Bounds on the spin states of ions of spin 1/2 and 1 joined by two ligands at 100°

The cluster has seven orbitals and 11 electrons, with model parameters in eV:
- ion A: orbital d₁ at ε = −1; U = 6
- ligands L and M: orbitals x and y at ε = −6; U = 4, J = 1.2
- ion B: orbitals d₁ and d₂ at ε = −5; U = 6, J = 1
Each atom has Σ εᵢnᵢ + U Σ nᵢ↑nᵢ↓, plus Kanamori's (U − 5J/2)nᵢnⱼ − 2J Sᵢ·Sⱼ + J(c†ᵢ↑c†ᵢ↓cⱼ↓cⱼ↑ + h.c.) for each pair of its orbitals. The hopping −t Σσ (c†ᵢσ cⱼσ + h.c.) has t = 0.61 for A(d₁)–L(x) and A(d₁)–M(x); t = −0.61 for B(d₁)–L(x) and B(d₁)–M(x); t = 0.51 for A(d₁)–L(y), B(d₁)–L(y), A(d₁)–M(y) and B(d₁)–M(y); t = −0.1 for A(d₁)–B(d₁).

E(S) is this finite model's lowest energy with total spin S, measured from −32 eV, the rounded minimum without hopping. Which spin is lowest, and how much of the Hilbert space does a proof need?

Bounds are rounded outwards (lower ones down, upper ones up, after a tiny safety margin that can shift even round values). Differences and percentages come from the printed numbers.

Write n(s) for an atom with n electrons and spin s. The atomic multiplets used below are
- A: 0(0) at 0; 1(1/2) at −1; 2(0) at 4
- L and M: 2(1) at −11.6; 2(0) at −9.2 and −6.8; 3(1/2) at −12; 4(0) at −12
- B: 1(1/2) at −5; 2(1) at −7; 2(0) at −5; 3(1/2) at −2

Sort the states of spin S into classes by the multiplet on each atom, merging classes that differ by a symmetry of the bond pattern. If a state's parts have lengths xₖ, then ⟨H⟩ ≥ Σ fₖxₖ² − 2Σ τₖₗxₖxₗ, where fₖ is class k's atomic energy and τₖₗ, for l < k, is the norm of the hopping between two classes. So this comparison matrix's lowest eigenvalue bounds E(S) from below. H also conserves the parity of the electron count in each of {A(d₁), L(x), L(y), M(x), M(y), B(d₁)} and B(d₂), so each parity sector can have its own matrix, and E(S) is at least the least of their bounds. Numerically a lowest state lies in (even, odd) for S = 1/2 and 3/2. There the matrix has 11 classes for S = 1/2 and five classes for S = 3/2.

class | A L M B | f | τ to earlier rows, S = 1/2 | τ to earlier rows, S = 3/2 | x² at the bound, S = 3/2 | true weight
1 | 1(1/2) 4(0) 4(0) 2(1) | 0 | – | – | 0.907 | 0.914
2 | 1(1/2) 4(0) 4(0) 2(0) | 2 | – | no such state | – | –
3 | 1(1/2) 4(0) 3(1/2) 3(1/2) | 5 | 1.12 to 1, 1.12 to 2 | 1.12 to 1 | 0.045 | 0.042
4 | 2(0) 4(0) 3(1/2) 2(1) | 5 | 1.12 to 1, 0.100 to 3 | 1.12 to 1, 0.100 to 3 | 0.045 | 0.042
5 | 0(0) 4(0) 4(0) 3(1/2) | 6 | 0.122 to 1, 0.0707 to 2, 1.59 to 3 | no such state | – | –
6 | 2(0) 4(0) 3(1/2) 2(0) | 7 | 1.12 to 2, 0.100 to 3 | no such state | – | –
7 | 2(0) 4(0) 4(0) 1(1/2) | 7 | 0.122 to 1, 0.0707 to 2, 1.38 to 4, 0.795 to 6 | no such state | – | –
8 | 2(0) 3(1/2) 3(1/2) 3(1/2) | 10 | 1.12 to 3, 0.974 to 4, 0.974 to 6 | 1.12 to 3, 1.12 to 4 | 0.002 | 0.0009
9 | 2(0) 4(0) 2(1) 3(1/2) | 10.4 | 0.795 to 3, 0.398 to 4, 0.689 to 6 | 0.795 to 3, 0.795 to 4 | 0.001 | 0.0009
10 | 2(0) 4(0) 2(0) 3(1/2) | 12.8 | 0.795 to 3, 0.689 to 4, 0.398 to 6 | no such state | – | –
11 | 2(0) 4(0) 2(0) 3(1/2) | 15.2 | 0.795 to 3, 0.689 to 4, 0.398 to 6 | no such state | – | –

With their entries unrounded, the matrices' lowest eigenvalues are at least −0.6086 and −0.5013. Next, keep all states below a cut in f. Alone they give an upper bound. Keeping their coupling to the rest, whose own block is replaced by floors from its comparison matrix, gives a lower bound. For S = 3/2 the cuts keep 1, 1, 13, 13 and 31 of 35 states. The last row is a verified diagonalization, and the others took 0.3 s in all.

method | E(1/2) | E(3/2)
classes by charge alone | ≥ −0.8470 | ≥ −0.5086
classes by multiplet | ≥ −0.6592 | ≥ −0.5086
classes by multiplet and parity | ≥ −0.6086 | ≥ −0.5013
cut at 1 eV | [−0.609, 0.001] | [−0.502, 0.001]
cut at 3 eV | [−0.609, 0.001] | [−0.502, 0.001]
cut at 6 eV | [−0.4833, −0.4623] | [−0.4831, −0.4644]
cut at 10 eV | [−0.4819, −0.4640] | [−0.4831, −0.4644]
cut at 16 eV | [−0.4819, −0.4818] | [−0.4831, −0.4830]
all states | [−0.48189, −0.48188] | [−0.48303, −0.48302]

For S = 3/2 the multiplet bound in the sector shown misses the last row's upper end by 0.01828 eV, or 3.8% of |E(3/2)|, which measures the gain from hopping. Making the true state's couplings between classes all negative changes nothing, so the slack comes from its parts not attaining the norms and floors. The ground state is a quartet, and the doublet is 1.13 to 1.15 meV higher. Given its upper bound, the rows down to the cut at 10 eV already exclude the other spin shown. Comparing the bounds by multiplet and parity with each other would wrongly favour S = 1/2.

With every hopping scaled, the bound by multiplet and parity and a numerical eigenvector give these brackets.

factor | E(1/2) | E(3/2) | width/|E(3/2)|
0.25 | [−0.03271, −0.03171] | [−0.03172, −0.03153] | 0.60%
0.5 | [−0.137, −0.125] | [−0.1269, −0.1250] | 1.5%
1.5 | [−1.517, −1.025] | [−1.097, −1.031] | 6.4%
2 | [−2.804, −1.710] | [−1.871, −1.724] | 8.5%